Two-electron density-matrix bounds for CN₂O₂ (SMILES O=C=NN=O) with N1–N2 at 1.6 Å, (10e, 9o)

The model geometry is planar Cs, with these bond lengths in Å: C–O1 1.15; C–N1 1.20; N1–N2 1.34; N2–O2 1.19. Angles: N2–N1–C 141°, O1–C–N1 170°, O2–N2–N1 117°. Dihedrals: N2–N1–C–O1 180°, O2–N2–N1–C 180°. From there N1–N2 is set to 1.6 Å, the pieces moving rigidly. H is the Coulomb Hamiltonian of 10 electrons in the 9 natural orbitals of a ¹A′ CASSCF/cc-pVDZ solution, with 13 inner orbitals (13 a′) kept full. This finite model is defined by its integrals in double precision, and its lower bounds say nothing about the continuum.

Orbitals (Cs labels; main atomic weights):
1 (a″): π(C–O1, C–N1); C 2p 41%, N1 2p 40%
2 (a′): in-plane π(C–O1); O1 2p 55%, C 2p 17%
3 (a″): nonbonding π; O1 2p 62%, N1 2p 31%
4 (a′): σ(N1–N2); N1 2p 39%, N2 2p 33%
5 (a″): π(N2–O2); O2 2p 58%, N2 2p 38%
6 (a″): π*(N2–O2); N2 2p 54%, O2 2p 41%
7 (a′): σ*(N1–N2); N2 2p 44%, N1 2p 15%, N1 2s 13%
8 (a″): π*(C–O1, C–N1); C 2p 54%, N1 2p 23%
9 (a′): in-plane π*(C–O1, C–N1); C 2p 45%, N1 2p 24%, non-valence 10%

The determinant Φ with occupations |222220000⟩ lies at −296.3629 hartree. E is H's lowest singlet eigenvalue, in millihartree (mEh) from there, and −E will be called the correlation energy. How closely does each positivity condition bound E, and what does it forbid?

Energy bounds are rounded outwards (lower ones down, upper ones up). The gaps and percentages that follow come from the printed numbers, and are rounded down where marked ≥.

⟨H⟩ is linear in the one- and two-electron density matrices (the moments), so its minimum under conditions that every state obeys is a lower bound, here certified in interval arithmetic. The minimizing moments are called the optimum. With annihilators a, occupations n = a†a and their total N, ⟨B†B⟩ ≥ 0 for any linear combination B of monomials aa (D), a†a† (Q) or a†a (G). For aaa (T1) or a†aa (T2), the three-electron terms cancel in ⟨B†B + BB†⟩ ≥ 0. The moments are spin-invariant, and obey the sum rules ⟨X(N − 10)⟩ = ⟨XS_z⟩ = 0 for X = 1 or a†a. So the 10 electrons form 15 singlet and 30 triplet pairs, and the 8 holes 10 and 18. The 906 distinct moments fill blocks of these sizes.
operators | A′ | A″
D, Q, spin 0 | 25 | 20
D, Q, spin 1 | 16 | 20
G, spin 0 | 41 | 40
G, spin 1 | 41 | 40
T1, spin 1/2 | 120 | 120
T1, spin 3/2 | 44 | 40
T2, spin 1/2 | 364 | 365
T2, spin 3/2 | 164 | 160

H couples Φ by V = 194 mEh to a function with occupations |222202000⟩ that lies Δ = 761 above it, so those two alone reach about Δ/2 − √(V² + Δ²/4) = −47. Full CI (2,676 ¹A′ functions) gives a state Ψ with the leading weights |222220000⟩ 0.874, |222202000⟩ 0.049, |222020200⟩ 0.013, |220220020⟩ 0.0064, |221120011⟩ 0.0059, |212120101⟩ 0.0054 and occupations 1.985, 1.963, 1.959, 1.938, 1.891, 0.117, 0.061, 0.048, 0.039. Ψ proves E ≤ −160.931 and is numerically exact, so a lower bound's gap to that is its own slack. Among cheaper upper bounds, CISD (121 functions) gives −144.7, CISDT (541 functions) gives −149.3 and CISDTQ (1,395 functions) gives −160.19.

In the ladder, Pauli caps each spin orbital at one electron. An eigenvalue is the least value of a condition's mean square over B with coefficients of norm 1, and the last column has those below −10⁻⁵ of the next two conditions, at each optimum.
conditions | E ≥ | gap | gap over −E | seconds | eigenvalues
D | −8085 | 7924.069 | 4924% | 0.3 | Q −4.0, G −20
D+Pauli | −6650 | 6489.069 | 4032% | 0.3 | Q −1.0, G −7.3
DQ | −1924 | 1763.069 | 1096% | 0.3 | G −3.0, T1 −0.50
DG | −199.9 | 38.969 | 24% | 0.4 | Q −0.064, T1 −0.061
DQG | −184.2 | 23.269 | 14% | 0.5 | T1 −0.017, T2 −0.025
DQG+T1 | −171.11 | 10.179 | 6.3% | 1.2 | T2 −0.0080
DQG+T2 | −162.053 | 1.122 | 0.70% | 11 | T1 −0.00042
DQG+T1+T2 | −161.981 | 1.050 | 0.65% | 11 | –

D alone lets orbital 4 [σ(N1–N2)] hold 3.95 electrons, and Pauli closes 18% of the D gap.

The D+Pauli optimum violates Q, for example on orbital 4 [σ(N1–N2)]. For B = a†₄↑a†₄↓, B†B = (1−n₄↑)(1−n₄↓) = 1 − n₄↑ − n₄↓ + n₄↑n₄↓ has the mean 0.019 in Ψ, but −0.792 in that optimum. In all, Q closes 73% of the D+Pauli gap. Imposing this inequality alone gains next to nothing.

The DQ optimum violates G, for example on orbitals 5 [π(N2–O2)], 6 [π*(N2–O2)] and 8 [π*(C–O1, C–N1)]. Take B₁ = a†₈↑a₅↓ and B₂ = a†₈↑a₆↓.
rounded mean of | Ψ | DQ
B₁†B₁ = n₅↓(1−n₈↑) = n₅↓ − n₅↓n₈↑ | 0.924 | −0.253
B₂†B₂ = n₆↓(1−n₈↑) = n₆↓ − n₆↓n₈↑ | 0.057 | −0.313
B₁†B₂ = (1 − n₈↑)a†₅↓a₆↓ | 0.000 | 0.776
The last column's −0.313 for B₂ is already impossible, and the cross term makes it worse. For B = B₁ − B₂, ⟨B†B⟩ = −0.253 − 0.313 − 2×0.776 = −2.118, against 0.981 in Ψ. In all, G closes 99% of the DQ gap. Imposing this 2×2 block alone gives E ≥ −1903, or 1.2% of the gain from G. All of G on these 3 orbitals gives E ≥ −1869, or 3.2% of that gain.

The DG optimum violates Q, for example on orbitals 5 [π(N2–O2)] and 6 [π*(N2–O2)]. For B = a†₅↑a†₆↑, B†B = (1−n₅↑)(1−n₆↑) = 1 − n₅↑ − n₆↑ + n₅↑n₆↑ has the mean 0.001 in Ψ, but −0.012 in that optimum. In all, Q closes 40% of the DG gap. Imposing this inequality alone gives E ≥ −197.6, or 15% of the gain from Q. All of Q on these 2 orbitals gives E ≥ −195.6, or 27% of that gain.

The DQG optimum violates T1, for example on orbitals 5 [π(N2–O2)], 6 [π*(N2–O2)] and 7 [σ*(N1–N2)]. For B = a₇↑a₆↑a₅↓ (braces are anticommutators), {B†, B} = n₅↓n₆↑n₇↑ + (1−n₅↓)(1−n₆↑)(1−n₇↑) = 1 − n₅↓ − n₆↑ − n₇↑ + n₅↓n₆↑ + n₅↓n₇↑ + n₆↑n₇↑ has the mean 0.002 in Ψ, but −0.005 in that optimum. In all, T1 closes 56% of the DQG gap. Imposing this inequality alone gains next to nothing. All of T1 on these 3 orbitals gives E ≥ −184.0, or 1.5% of the gain from T1.

The DQG optimum violates T2, for example on orbitals 4 [σ(N1–N2)], 5 [π(N2–O2)] and 6 [π*(N2–O2)]. Take B₁ = a†₄↑a₆↑a₅↑ and B₂ = a†₄↓a₆↓a₅↑.
rounded mean of | Ψ | DQG
{B₁†, B₁} = (1−n₄↑)n₅↑n₆↑ + n₄↑(1−n₅↑)(1−n₆↑) = n₄↑ − n₄↑n₅↑ − n₄↑n₆↑ + n₅↑n₆↑ | 0.003 | −0.001
{B₂†, B₂} = (1−n₄↓)n₅↑n₆↓ + n₄↓(1−n₅↑)(1−n₆↓) | 0.003 | −0.001
{B₁†, B₂} = −[n₅↑ + (1−n₅↑)]a†₄↓a†₆↑a₆↓a₄↑ = −a†₄↓a†₆↑a₆↓a₄↑ | 0.000 | −0.004
The last column's −0.001 for B₁ is already impossible, and the cross term makes it worse. For B = B₁ + B₂, ⟨B†B + BB†⟩ = −0.001 − 0.001 − 2×0.004 = −0.010, against 0.006 in Ψ. In all, T2 closes 95% of the DQG gap. Imposing this 2×2 block alone gains next to nothing. All of T2 on these 3 orbitals gains next to nothing.

The DQG+T1 optimum violates T2, for example on orbitals 3 [nonbonding π], 5 [π(N2–O2)] and 8 [π*(C–O1, C–N1)]. Take B₁ = a†₈↓a₈↑a₃↑ and B₂ = a†₅↓a₅↑a₃↑.
rounded mean of | Ψ | DQG+T1
{B₁†, B₁} = n₃↑n₈↑(1−n₈↓) + (1−n₃↑)(1−n₈↑)n₈↓ = n₈↓ + n₃↑n₈↑ − n₃↑n₈↓ − n₈↑n₈↓ | 0.0032 | 0.0014
{B₂†, B₂} = n₃↑n₅↑(1−n₅↓) + (1−n₃↑)(1−n₅↑)n₅↓ | 0.0010 | 0.0000
{B₁†, B₂} = [n₃↑ + (1−n₃↑)]a†₅↓a†₈↑a₈↓a₅↑ = a†₅↓a†₈↑a₈↓a₅↑ | −0.0004 | 0.0009
In the last column B₂ has a mean square of about zero, which by Cauchy–Schwarz leaves no room for such a cross term. For B = B₁ − 2B₂, ⟨B†B + BB†⟩ = 0.0014 + 4×0.0000 − 4×0.0009 = −0.0022, against 0.0088 in Ψ. In all, T2 closes 90% of the DQG+T1 gap. Imposing this 2×2 block alone gains next to nothing. All of T2 on these 3 orbitals gives E ≥ −171.09, or 0.2% of the gain from T2.

The optima's moments, here and above, are uncertified. In this selection, n with no arrow counts both spins, and S is an orbital's spin.
rounded mean of | Ψ | DQG+T1+T2 | DQG+T1 | DQG | DQ
n₁ | 1.985 | 1.984 | 1.977 | 1.967 | 1.792
n₂ | 1.963 | 1.962 | 1.957 | 1.954 | 1.021
n₃ | 1.959 | 1.957 | 1.951 | 1.940 | 1.155
n₄ | 1.938 | 1.936 | 1.930 | 1.929 | 1.006
n₅ | 1.891 | 1.891 | 1.889 | 1.886 | 1.009
n₆ | 0.117 | 0.118 | 0.129 | 0.141 | 1.015
n₇ | 0.061 | 0.063 | 0.073 | 0.079 | 1.001
n₈ | 0.048 | 0.049 | 0.052 | 0.054 | 1.001
n₉ | 0.039 | 0.040 | 0.043 | 0.050 | 1.000
a†₆↑a†₆↓a₅↓a₅↑ | −0.222 | −0.222 | −0.223 | −0.224 | 0.002
a†₇↑a†₇↓a₄↓a₄↑ | −0.116 | −0.116 | −0.114 | −0.114 | −0.235
a†₈↑a†₈↓a₃↓a₃↑ | −0.083 | −0.084 | −0.089 | −0.091 | 0.001
S₃·S₈ | −0.012 | −0.013 | −0.013 | −0.013 | 0.000
S₇·S₉ | −0.007 | −0.007 | −0.005 | −0.003 | −0.031

So −161.981 ≤ E ≤ −160.931. CISD provably holds at least 144.7/184.2 ≥ 78.5% of the correlation energy by DQG, and 144.7/161.981 ≥ 89.3% by DQG+T1+T2.